Cutting a C₂₄H₁₄ hydrocarbon with two pentagons and four hexagons into fragments: lower bounds in the Hubbard model

The molecule is C₂₄H₁₄, with the SMILES C1=CC2=C3C4=CC=CC=C4C4=CC=CC4=C3C3=CC=CC=C3C2=C1. Its 24 carbons, numbered in that order, have one π orbital each, and the 29 bonds are 1–2–…–24, 1–24, 3–23, 4–16, 5–10, 11–15 and 17–22. The Hamiltonian is H = −t Σ hᵢⱼ + U Σ nᵢ↑nᵢ↓, where hᵢⱼ = Σσ (c†ᵢσ cⱼσ + h.c.) hops along a bond. Here t = 1 and U = 3, so energies are in units of t.

We bound E₀, the lowest energy of this finite lattice model with 24 π electrons, using interacting pieces of at most six atoms.

Bounds are rounded outwards (lower ones down, upper ones up), unless marked “about”. Gaps and percentages come from the printed numbers.

From above, the best determinant found, which breaks spin symmetry with |n↑ − n↓| up to 0.68, gives −16.085 and a matrix-product state of bond dimension 300 gives E₀ ≤ −18.762, with a hopping energy of −29.5. For a lower bound, put xᵢ = nᵢ − 1 and qᵢ = xᵢ²/2. Since Σxᵢ = 0, the on-site terms equal 3Σqᵢ, and any multiple μΣxᵢ can be subtracted. If H is cut into pieces, E₀ is at least the sum of their lowest eigenvalues, each taken over all electron numbers N and spins S (Anderson's bound).

Start with the stars (an atom and its neighbours). Each term is shared equally among those of the 24 pieces that contain it. Here μ = 0. Like pieces share a row.

piece | how many | N, S | energy ≥
−(1/2)(h₁₂ + h₂₃) + q₁ + q₂ + (3/4)q₃ | 8 | 3, 1/2 | −0.9389
−(1/2)(h₁₂ + h₁,₂₄) + q₁ + q₂ + q₂₄ | 6 | 3, 1/2 | −0.9101
−(1/2)(h₂₃ + h₃₄ + h₃,₂₃) + q₂ + (3/4)(q₃ + q₄ + q₂₃) | 8 | 4, 1 | −1.2667
−(1/2)(h₃₄ + h₄₅ + h₄,₁₆) + (3/4)(q₃ + q₄ + q₅ + q₁₆) | 2 | 4, 1 | −1.2903

So E₀ ≥ −8×0.9389 − 6×0.9101 − 8×1.2667 − 2×1.2903 = −25.6860. The pieces' ground states disagree: ⟨h₂₃⟩ is 1.04 in {2, 3, 4, 23} but 1.37 in {1, 2, 3} (the symmetry-averaged trial state has 0.67), and ⟨q₄⟩ is 0.101 in {4, 15, 16, 17} but 0.205 in {3, 4, 5, 16} (the trial state has 0.166). Moving a little of a term to the piece where it contributes the higher energy raises the sum.

The next table tunes the shares, then adds a free-electron piece that spans the whole graph (its minimum is −Σ|one-electron levels|), and then lets overlapping pieces trade terms Sᵢ·Sⱼ, xᵢxⱼ and longer hops that cancel in the sum. Each entry has its own tuned μ.

pieces | how many | atoms in each | equal | tuned | free piece | trades | gap/hopping energy | seconds
bonds | 29 | 2 | −42.81 | −42.73 | −29.32 | −29.32 | 36% | 2.4
stars | 24 | 3–4 | −25.69 | −23.11 | −23.06 | −22.87 | 14% | 2.5
connected triples | 44 | 3 | −28.67 | −26.80 | −24.83 | −24.58 | 20% | 6.0
pentagons and hexagons | 6 | 5–6 | −24.44 | −24.27 | −22.66 | −22.51 | 13% | 4.9
connected sets of four | 80 | 4 | −28.89 | −22.70 | −22.65 | −21.53 | 9.4% | 42
bonds with all their neighbours | 29 | 4–6 | −25.50 | −22.37 | −22.31 | −20.55 | 6.1% | 53

For the bonds with all their neighbours, the three steps remove 46%, 1% and 26% of the equal shares' gap. The connected sets of four end above the pentagons and hexagons, although the latter have up to six atoms. Without the free piece, the tuned bonds do worse than simply dropping U, which gives about −33.30.

Here is a whole certificate on the pentagons and hexagons, with the shares from the column “free piece” rounded. Here μ = −0.15. Copies are images under the twofold symmetry of H. A piece's slack is its mean in the symmetry-averaged trial state less its bound.

piece | copies | N, S | energy ≥ | slack
−0.95(h₁₂ + h₁,₂₄) − 0.8h₂₃ − 0.7h₃,₂₃ − 0.75h₂₃,₂₄ + 3(q₁ + q₂ + q₂₄) + 2.35(q₃ + q₂₃) + 0.15(x₁ + x₂₄) + 0.1(x₂ + x₂₃) + 0.05x₃ | 2 | 5, 1/2 | −2.488 | 0.349
−0.3(h₃₄ + h₁₇,₂₂) − 0.1h₃,₂₃ − 0.25(h₄,₁₆ + h₁₆,₁₇) − 0.35h₂₂,₂₃ + 0.65(q₃ + q₂₃) + 1.9q₄ + 1.1q₁₆ + q₁₇ + 1.75q₂₂ + 0.05(x₃ + x₁₆ + x₁₇ + x₂₂ + x₂₃) + 0.1x₄ | 2 | 6, 0 | −0.931 | 0.661
−0.7h₅₆ − 0.2h₅,₁₀ − 0.95(h₆₇ + h₈₉) − h₇₈ − 0.55h₉,₁₀ + 2q₅ + 3(q₆ + q₇ + q₈ + q₉) + 1.25q₁₀ + 0.1(x₅ + x₁₀) + 0.15(x₆ + x₇ + x₈ + x₉) | 2 | 6, 0 | −2.969 | 0.278
−0.05(h₁₂ + h₁,₂₄ + h₆₇ + h₈₉ + h₁₂,₁₃ + h₁₃,₁₄ + h₁₈,₁₉ + h₂₀,₂₁) − 0.2(h₂₃ + h₃,₂₃ + h₁₁,₁₅ + h₁₄,₁₅) − 0.7(h₃₄ + h₁₅,₁₆) − 0.75(h₄₅ + h₁₆,₁₇) − 0.5(h₄,₁₆ + h₅,₁₀ + h₁₇,₂₂) − 0.3(h₅₆ + h₁₇,₁₈) − 0.45(h₉,₁₀ + h₂₁,₂₂) − 0.65(h₁₀,₁₁ + h₂₂,₂₃) − 0.25(h₁₁,₁₂ + h₂₃,₂₄) + 0.05(x₂ + x₃ + x₁₄ + x₁₅) | 1 | free | −9.998 | 1.436

So E₀ ≥ −2×2.488 − 2×0.931 − 2×2.969 − 9.998 = −22.774. The slacks of all copies add up to 4.012, which is this certificate's gap, and 36% of that lies in the free piece. The best entry in the table of all the cuts gives −20.55 ≤ E₀ ≤ −18.762.